Partition function of an Ising spin glass on the complete bipartite graph K(3,5)

Spins σ = ±1 on sites a to h have H = −ΣJσσ′ over 15 bonds.
J = 1: ad, af, be, bh, ch
J = −1: bd
J = 2: bg, cg
J = −2: ae, ag, ah, bf, cd, ce, cf
Bound ln Z at kT = 2.

Bounds are rounded outwards (lower ones down, upper ones up), and the gaps between them come from the printed numbers.

As a trial state, keep only the tree ae, ag, ah, bg, cd, cf, cg. Correlations multiply along it, with t₁ = tanh(1/2) = 0.4621 and t₂ = tanh(1) = 0.7616, so the other bonds' J⟨σσ⟩ are: ad via gc, t₂³; af via gc, t₂³; bd via gc, t₂³; be via ga, t₂³; bf via gc, 2t₂³; bh via ga, t₂³; ce via ga, −2t₂³; ch via ga, t₂³. Gibbs–Bogoliubov adds (6t₂³)/T to 8 ln 2 + 7 ln cosh(1), so ln Z ≥ 9.906. Retuning the tree's correlations gives 11.056, with ae moving most, to −0.47.

If a random tree contains each bond with probability ρ, then H is the mean of tree models with couplings J/ρ, and convexity bounds ln Z from above. With the three trees
ad, ae, ag, ah, bd, bf, ce
ae, af, bg, bh, cd, cf, ch
ag, ah, be, bg, cd, cf, cg
equally likely, ln Z ≤ 8 ln 2 + 6 ln cosh(3/2) + ln cosh(3) ≤ 12.988. Weighting all spanning trees by Π|J| makes ρ = |J| times the effective resistance: it runs from about 0.33 on af to about 0.60 on ah. The unrounded values give 12.940.

Any n sites can hold Σρ ≤ n − 1, and within that limit the best ρ evens out |J|/ρ. The densest part is the whole graph, with Σ|J| = 24 for seven tree bonds. So ln Z ≤ 8 ln 2 + 7 ln cosh(12/7) ≤ 12.917, whatever the signs.

Splitting Z by the relative signs of some spins merges them into one, which feels the sum of their fields. Each line bounds one branch's ln Z with its own best ρ, after any constant ΣJσσ′/T among the merged spins.
a = c: field −d − 4e − f − h; 7 ln 2 + ln cosh(2) + 5 ln cosh(1) ≤ 8.346
a = −c: field 3d + 3f − 4g − 3h; 7 ln 2 + ln cosh(2) + 4 ln cosh(15/8) + ln cosh(1/2) ≤ 11.118
a = c = b: field −2d − 3e − 3f + 2g; 6 ln 2 + 2 ln cosh(3/2) + 2 ln cosh(1) ≤ 6.738
a = c = −b: field −5e + f − 2g − 2h; 6 ln 2 + ln cosh(5/2) + 2 ln cosh(1) + ln cosh(1/2) ≤ 6.961
a = −c = b: field 2d + e + f − 2g − 2h; 6 ln 2 + 3 ln cosh(1) + 2 ln cosh(1/2) ≤ 5.701
a = −c = −b: field 4d − e + 5f − 6g − 4h; 6 ln 2 + ln cosh(3) + ln cosh(5/2) + 2 ln cosh(2) + ln cosh(1/2) ≤ 11.052
The table sums Z over the branches, giving each its own retuned tree for the lower bound. The spins are picked greedily for the upper bound, in an untimed search. Gaps are relative to ln Z − 8 ln 2, which by enumeration is 5.541.
spins merged | ln Z ≥ | ln Z ≤ | gap | time
ac | 11.079 | 11.179 | 1.8% | 0.05 s
acb | 11.086 | 11.087 | 0.018% | <0.01 s

Of 30 rings of 4 bonds, adce, aecf, aecg, aech, bdce, becf, becg and bech are frustrated. Enumeration gives the levels −20 (×2), −18 (×2), −12 (×4), −10 (×14), … and ln Z = 11.086. Bethe's choice ρ = 1 gives 10.170, which the bounds already show to be too low. At other temperatures, without branching, ln Z is bounded as follows.
T | tree ≥ | exact | reweighted ≤
8 | 5.77 | 5.88 | 6.17
4 | 6.73 | 6.99 | 7.86
1 | 20.82 | 20.82 | 24.71
1/2 | 40.71 | 40.71 | 48.70